Finite-size gap criteria for a 5-state chain with a matrix-product ground state

On an infinite chain with the states |0⟩, |1⟩, |2⟩, |3⟩, |4⟩, Ω has amplitudes ⋯A(s₁)A(s₂)⋯, where
A(0) = [[1,0,0], [0,1,−1], [0,1,−1]]
A(1) = [[0,1,1], [1,0,0], [1,0,0]]
A(2) = [[0,1,−1], [1,0,0], [−1,0,0]]
A(3) = [[1,0,0], [0,1,1], [0,−1,−1]]
A(4) = [[1,0,0], [0,1,−1], [0,−1,1]]
In H = Σhᵢ, each h projects 2 adjacent sites on the kernel of their density matrix in Ω. Bound the bulk gap Δ.

All bounds are rounded outwards (lower ones down, upper ones up). The factor after “at least” comes from the printed bounds, and is rounded down.

The entries of A(s₁)A(s₂) give the 2-site states that occur in Ω:
(1,1): |00⟩ + |03⟩ + |04⟩ + 2|11⟩ + 2|22⟩ + |30⟩ + |33⟩ + |34⟩ + |40⟩ + |43⟩ + |44⟩
(1,2): |01⟩ + |02⟩ + 2|10⟩ + 2|23⟩ + 2|24⟩ + |31⟩ + |32⟩ + |41⟩ + |42⟩
(1,3): |01⟩ − |02⟩ − 2|10⟩ + 2|23⟩ − 2|24⟩ + |31⟩ − |32⟩ + |41⟩ − |42⟩
(2,1): 2|02⟩ + |10⟩ + |13⟩ + |14⟩ + |20⟩ + |23⟩ + |24⟩ + 2|31⟩ + 2|42⟩
(2,2): 2|03⟩ + 2|04⟩ + |11⟩ + |12⟩ + |21⟩ + |22⟩ + 2|30⟩ + 2|43⟩ + 2|44⟩
(2,3): 2|03⟩ − 2|04⟩ + |11⟩ − |12⟩ + |21⟩ − |22⟩ − 2|30⟩ + 2|43⟩ − 2|44⟩
(3,1): 2|02⟩ + |10⟩ + |13⟩ + |14⟩ − |20⟩ − |23⟩ − |24⟩ − 2|31⟩ − 2|42⟩
(3,2): 2|03⟩ + 2|04⟩ + |11⟩ + |12⟩ − |21⟩ − |22⟩ − 2|30⟩ − 2|43⟩ − 2|44⟩
(3,3): 2|03⟩ − 2|04⟩ + |11⟩ − |12⟩ − |21⟩ + |22⟩ + 2|30⟩ − 2|43⟩ + 2|44⟩
They span 9 of 25 dimensions. Products of length 2 span all 3×3 matrices and 3 sites have exactly 9 zero-energy states. So on any longer stretch those differ only by their end indices, and Ω is the infinite chain's only one. The range of h is the orthogonal complement, spanned by these orthogonal vectors (squared norms in brackets):
φ₁ = |00⟩ − |33⟩ (2); φ₂ = |30⟩ − |44⟩ (2); φ₃ = |34⟩ − |40⟩ (2); φ₄ = |00⟩ + |33⟩ − |34⟩ − |40⟩ (4); φ₅ = |04⟩ − 2|12⟩ + 2|21⟩ − |43⟩ (10); φ₆ = |00⟩ + |04⟩ − 2|12⟩ − 2|21⟩ − 4|22⟩ + |30⟩ + |33⟩ + |34⟩ + |40⟩ + |43⟩ + |44⟩ (32); φ₇ = 3|00⟩ − 3|04⟩ + 6|12⟩ + 6|21⟩ − 4|22⟩ + |30⟩ + 3|33⟩ + 3|34⟩ + 3|40⟩ − 3|43⟩ + |44⟩ (144); φ₈ = 15|00⟩ + 32|03⟩ + 3|04⟩ − 64|11⟩ − 6|12⟩ − 6|21⟩ + 20|22⟩ − 5|30⟩ + 15|33⟩ + 15|34⟩ + 15|40⟩ + 3|43⟩ − 5|44⟩ (6560)
φ₉ = |01⟩ − |41⟩ (2); φ₁₀ = |13⟩ − |14⟩ (2); φ₁₁ = |01⟩ + |20⟩ − |23⟩ + |41⟩ (4); φ₁₂ = |02⟩ − |13⟩ − |14⟩ − |32⟩ (4); φ₁₃ = |02⟩ − 2|10⟩ − |20⟩ − |23⟩ + 2|24⟩ + 2|31⟩ + |32⟩ − 2|42⟩ (20); φ₁₄ = |01⟩ − 2|10⟩ + |13⟩ + |14⟩ − 2|20⟩ + 2|24⟩ − 2|31⟩ − 2|32⟩ + |41⟩ + 2|42⟩ (28); φ₁₅ = 5|01⟩ + 7|02⟩ − 4|10⟩ − 5|13⟩ − 5|14⟩ − 17|20⟩ − 7|23⟩ − 16|24⟩ + 4|31⟩ + 17|32⟩ + 5|41⟩ + 16|42⟩ (1320); φ₁₆ = 5|01⟩ − 21|02⟩ + 32|10⟩ + 5|13⟩ + 5|14⟩ − 31|20⟩ − 21|23⟩ − 4|24⟩ + 32|31⟩ − 31|32⟩ + 5|41⟩ − 4|42⟩ (4984)

H² is H plus anticommutators, and only those of overlapping terms can be negative. Projectors obey {h₁,h₂} ≥ −c(h₁ + h₂), where c² is the largest eigenvalue x < 1 of h₁h₂. Its distinct blocks with such an x above 0:
On the 63 states connected to |000⟩ h₁ and h₂ have ranks 40 and 40; x = 0.8209
On the 62 states connected to |001⟩ h₁ and h₂ have ranks 40 and 40; x = 0.8646
So c ≤ 0.93: H² ≥ (1 − 2c)H has coefficient −0.86 and fails.

Finite-size criteria. Let εₘ be the least nonzero level of m consecutive terms. Here ε₃ ≥ 0.1083, so for weights wⱼ the translates of (Σwⱼhⱼ)² sum to at least ε₃(Σwⱼ)²H/3, by Cauchy–Schwarz. That sum counts the products of terms n apart with weight qₙ = Σwⱼwⱼ₊ₙ. Compared with q₁H², it lacks only products of commuting terms, which are ≥ 0, and h² = h bounds its excess.
Knabe's flat weights: w = (1, 1, 1), q = (3, 2, 1), so 2H² + H ≥ (3²/3)·0.1083H, which is empty unless ε₃ > 1/3.
Gosset and Mozgunov's j(m + 1 − j): w = (3, 4, 3), q = (34, 24, 9), so 24H² + 10H ≥ (10²/3)·0.1083H, which is empty unless ε₃ > 3/10.

The transfer map E(X) = ΣA(s)XA(s)ᵀ is [[3,2,0,0,2], [2,3,−1,−1,3], [0,−1,−1,−1,−1], [0,−1,−1,−1,−1], [2,3,−1,−1,3]] on X₁₁,X₂₂,X₂₃,X₃₂,X₃₃ and [[3,−1,2,0], [−1,−1,0,2], [2,0,3,−1], [0,2,−1,−1]] on X₁₂,X₁₃,X₂₁,X₃₁. From x²(x − 8)(x² + 2x − 4)(x² + x − 4)(x² − 6x + 4) = 0 its top eigenvalue is λ = 8, with left eigenvector L = [[4,0,0], [0,5,−1], [0,−1,5]] and right R = [[4,0,0], [0,5,−1], [0,−1,5]]. The next in modulus is 5.24, so the correlation length is 2.36.

Upper bound. Superpose, with phases zˣ = e^(ikx), the states in which site x has B in place of A, where B(0) = 2e₂₁ + 3e₃₁, B(1) = 0, B(2) = 4e₁₁ + 2e₂₂, B(3) = 2e₁₂, B(4) = 3e₁₂ + 3e₂₁ in matrix units eᵢⱼ. A term of H feels only the copies with B under it, and each φ contributes:
φ | N = ⟨φ|BA + zAB⟩ | tr(N†LNR)/‖φ‖²
φ₁ | (−2−2z)e₁₂ − 2e₁₃ + (2−z)e₂₁ + (3−z)e₃₁ | 226 − 16 cos k
φ₂ | (−1−3z)e₁₂ + e₁₃ + (−3+2z)e₂₁ − 2ze₃₁ | 300 − 72 cos k
φ₃ | (−1+3z)e₁₂ + e₁₃ + (−3+4z)e₂₁ − 4ze₃₁ | 588 − 360 cos k
φ₄ | (−3−z)e₁₂ + 7e₁₃ + (−1−3z)e₂₁ + (3+z)e₃₁ | 449 + 124 cos k
φ₅ | (5−3z)e₁₂ + 5e₁₃ + (3−5z)e₂₁ + (3−5z)e₃₁ | 1034/5 − 144 cos k
φ₆ | (−9+z)e₁₂ + 3e₁₃ + (1−12z)e₂₁ + 6e₃₁ | 701/4 − 9 cos k
φ₇ | (25+7z)e₁₂ + 17e₁₃ + (7+10z)e₂₁ + 14ze₃₁ | 2705/18 + 56 cos k
φ₈ | (145+167z)e₁₂ − 115e₁₃ + (167+40z)e₂₁ + (150−100z)e₃₁ | 61189/164 + (5469/41) cos k
φ₉ | −3e₁₁ − e₂₂ − e₂₃ + 3e₃₂ + 3e₃₃ | 296
φ₁₀ | −3ze₁₁ − ze₂₂ − ze₃₂ | 92
φ₁₁ | (3−z)e₁₁ + (5−2z)e₂₂ + e₂₃ + (3+2z)e₃₂ + 3e₃₃ | 304 − 96 cos k
φ₁₂ | (−2−3z)e₁₁ + (2−5z)e₂₂ − 2e₂₃ + (3−z)e₃₂ − 3e₃₃ | 361 − 96 cos k
φ₁₃ | −3ze₁₁ + (−4+4z)e₂₂ + 3e₃₂ − 3e₃₃ | 407/5 − (236/5) cos k
φ₁₄ | (1+z)e₁₁ + (11+11z)e₂₂ − e₂₃ + (3−z)e₃₂ + 3e₃₃ | 1618/7 + (1480/7) cos k
φ₁₅ | (−55+94z)e₁₁ + (7−7z)e₂₂ + 15e₂₃ + (36−15z)e₃₂ − 6e₃₃ | 59053/330 − (23942/165) cos k
φ₁₆ | (−219−30z)e₁₁ + (−141−141z)e₂₂ + 107e₂₃ + (−48+107z)e₃₂ + 78e₃₃ | 544.5 + 220.5 cos k
The sum 4557.4 − 239.98 cos k, over λ²tr(LR) = 4352, is the energy per site: 0.9921 at k = 0. Copies 0,1,2,3 sites apart overlap by 63/34, 303/544, 0.672, 711/2176, and the Fourier sum of all overlaps is the squared norm per site, 6.404. So Δ ≤ 0.155. The single mode Σₓe^(ikx)(Oₓ − ⟨O⟩)Ω with O = |4⟩⟨2| and k = 0 gives 0.495. Optimizing B on 1, 2, 3 sites (36, 180, 900 parameters, 4 s) gives Δ ≤ 0.0494, 0.0408, 0.0398 at k = 0.

The lower bounds from each length follow, but no length makes a finite-size criterion positive. A semidefinite program also looks for a γ for which H² − γH splits into positive m-term pieces and positive distant products, so Δ ≥ γ.
m | largest matrix | εₘ ≥ | unknowns in the program | γ | seconds
2 | 63 | 0.0701 | 72 | fails (≈ −0.44) | 0.07
3 | 313 | 0.1083 | – | not run | 0.08

So Δ ≤ 0.0398, and none of these lower bounds is positive. The level ε₃ exceeds Δ by a factor of at least 2.7.